Grand potential of free fermions on a three-dimensional net with coordination 4 and 5 at T = 1

The infinite net has sites A, B and C in each cell (r₁,r₂,r₃). The bonds are A–B, A–B(1,0,0), A–C(0,−1,0), A–C(0,0,−1), A–C(0,−1,−1), B–B(1,0,0), B–C and their translates, where a bare letter means cell 0. Spinless fermions hop with the one-particle matrix h, whose elements are −1 on every bond, with site energies −1 measured from the chemical potential. With Boltzmann's constant 1, bound W = −1/2 − T ln 2 − Ω, where Ω is the grand potential per site.

Bounds are rounded outwards (lower ones down, upper ones up), and the gaps between them come from the printed numbers.

Over h's eigenvalues ε, Ω = ⟨ε⟩/2 − T⟨ln 2cosh(ε/2T)⟩. So W is the mean of g(x) = ln cosh((1/2)√x) over the spectrum of x = h². As a sum of T ln(1 + x/ν²) over Matsubara frequencies ν, g has derivatives of alternating sign. The largest absolute row sum of h is 6, so x ≤ 36.

Summing the squares in a row of hᵏ gives the diagonal of h²ᵏ.
At A, h²: 6×1² = 6; h⁴: 6² + 2×3² + 3×2² + 15×1² = 81; h⁶: 18² + 2×15² + 3×11² + 6² + 4×5² + 7×4² + 3×3² + 4×2² + 38×1² = 1466.
At B, h²: 6×1² = 6; h⁴: 6² + 4×3² + 2² + 15×1² = 91; h⁶: 20² + 4×15² + 11² + 6×5² + 8×4² + 3² + 2×2² + 40×1² = 1756; h⁸: 91² + 3×64² + 62² + 42² + 4×28² + 2×26² + 24² + 4×23² + 3×22² + 18² + 2×11² + 4×9² + 14×7² + 16×6² + 6×5² + 6×3² + 23×2² + 46×1² = 37303.
At C, h²: 5×1² = 5; h⁴: 5² + 4×2² + 16×1² = 57; h⁶: 13² + 4×11² + 6² + 2×5² + 11×4² + 2×3² + 2×2² + 36×1² = 977; h⁸: 57² + 42² + 3×40² + 30² + 2×26² + 24² + 6×23² + 4×22² + 2×18² + 5×9² + 2×8² + 7×7² + 16×6² + 6×5² + 2×4² + 24×2² + 54×1² = 20183.

For k = 0, 1, …, the moments mₖ = ⟨xᵏ⟩ begin 1, 17/3, 229/3, 4199/3, 29311, 1993427/3, 47862055/3, 1201605569/3. The means of (36 − x)xᵏ begin 91/3, 383/3, 4045/3, 21077, 1172161/3, 23901317/3.

A Gauss, Radau or Lobatto rule replaces the spectrum by a few weighted nodes with the same moments up to order K, fixing none, one or both ends of x's range as nodes. The others are the roots of a polynomial that is orthogonal under the weight which vanishes at those ends. The rule integrates a Hermite interpolant of g, whose remainder has one sign, so rules with a node at 0 give lower bounds and the others upper bounds.
K = 1: Lobatto gives (91/108) g(0) + (17/108) g(36), so W ≥ 0.363.
   Gauss gives g(17/3), so W ≤ 0.586.
K = 2: Radau gives (398/687) g(0) + (289/687) g(229/17), so W ≥ 0.490.
   Radau gives 0.9541 g(383/91) + (398/8679) g(36) ≈ 0.433 + 0.106, so W ≤ 0.539.
K = 3: Lobatto gives 0.5068 g(0) + 0.47519 g(4045/383) + 0.01800 g(36) ≈ 0 + 0.4608 + 0.0416, so W ≥ 0.502.
   Gauss, from the roots of 199x² − 4352x + 9471, gives 0.8105 g(2.451) + 0.18952 g(19.418) ≈ 0.226 + 0.289, so W ≤ 0.515.
K = 4: Radau, from the roots of 9471x² − 266645x + 1252528, gives 0.3708 g(0) + 0.51104 g(5.9584) + 0.118120 g(22.1955) ≈ 0 + 0.31216 + 0.19743, so W ≥ 0.5095.
   Radau, from the roots of 110703x² − 2102393x + 3927724, gives 0.76725 g(2.101) + 0.22627 g(16.89) + 0.0064771 g(36) ≈ 0.1860 + 0.3118 + 0.0150, so W ≤ 0.5128.
K = 5: Lobatto, from the roots of x² − 24.59036x + 94.61356, gives 0.3168 g(0) + 0.526859 g(4.77468) + 0.153153 g(19.8157) + 0.003229 g(36) ≈ 0 + 0.266582 + 0.236497 + 0.007457, so W ≥ 0.51053.
   Gauss, from the roots of 696739x³ − 26888143x² + 251182576x − 346108702, gives 0.69089 g(1.6603) + 0.2465 g(12.00) + 0.062636 g(24.929) ≈ 0.13444 + 0.26369 + 0.11338, so W ≤ 0.51151.

Gaps are relative to the last row's midpoint, W ≈ 0.511, and some odd K are skipped.
K | W ≥ | W ≤ | gap/W
6 | 0.51100 | 0.51130 | 0.059%
7 | 0.511073 | 0.511161 | 0.017%
8 | 0.511112 | 0.511140 | 0.0055%
10 | 0.5111231 | 0.5111259 | 0.00055%
12 | 0.51112417 | 0.51112447 | 5.9×10⁻⁵%
These rules and 14 exact moments took 0.3 s. The high-temperature series begins 17/24 − 229/576 + 4199/8640 − 498287/645120 ≈ 0.02436, with growing terms from the second on. At K = 8, knowing only x ≤ 72 gives W ≤ 0.511150, and having no ceiling W ≤ 0.511161, which multiply the gap by 1.4 and 1.8.

Now reverse the hopping's sign on the bonds A–B and A–C(0,−1,−1) and their translates.
At A, h²: 6×1² = 6; h⁴: 6² + 3×2² + 17×1² = 65; h⁶: 14² + 3×11² + 2×9² + 7×4² + 3×3² + 3×2² + 42×1² = 914.
At B, h²: 6×1² = 6; h⁴: 6² + 2² + 19×1² = 59; h⁶: 12² + 11² + 4×9² + 2×4² + 3×3² + 6×2² + 44×1² = 716.
At C, h²: 5×1² = 5; h⁴: 5² + 4×2² + 16×1² = 57; h⁶: 13² + 4×11² + 5×4² + 4×3² + 9×2² + 36×1² = 841.
The moments become 1, 17/3, 181/3, 2471/3, 38621/3, 218649, …, first differing at m₂. With the same K for both models, it takes K = 3 to prove that this lowers Ω, by W ≥ 0.525 against the old bound, W ≤ 0.515.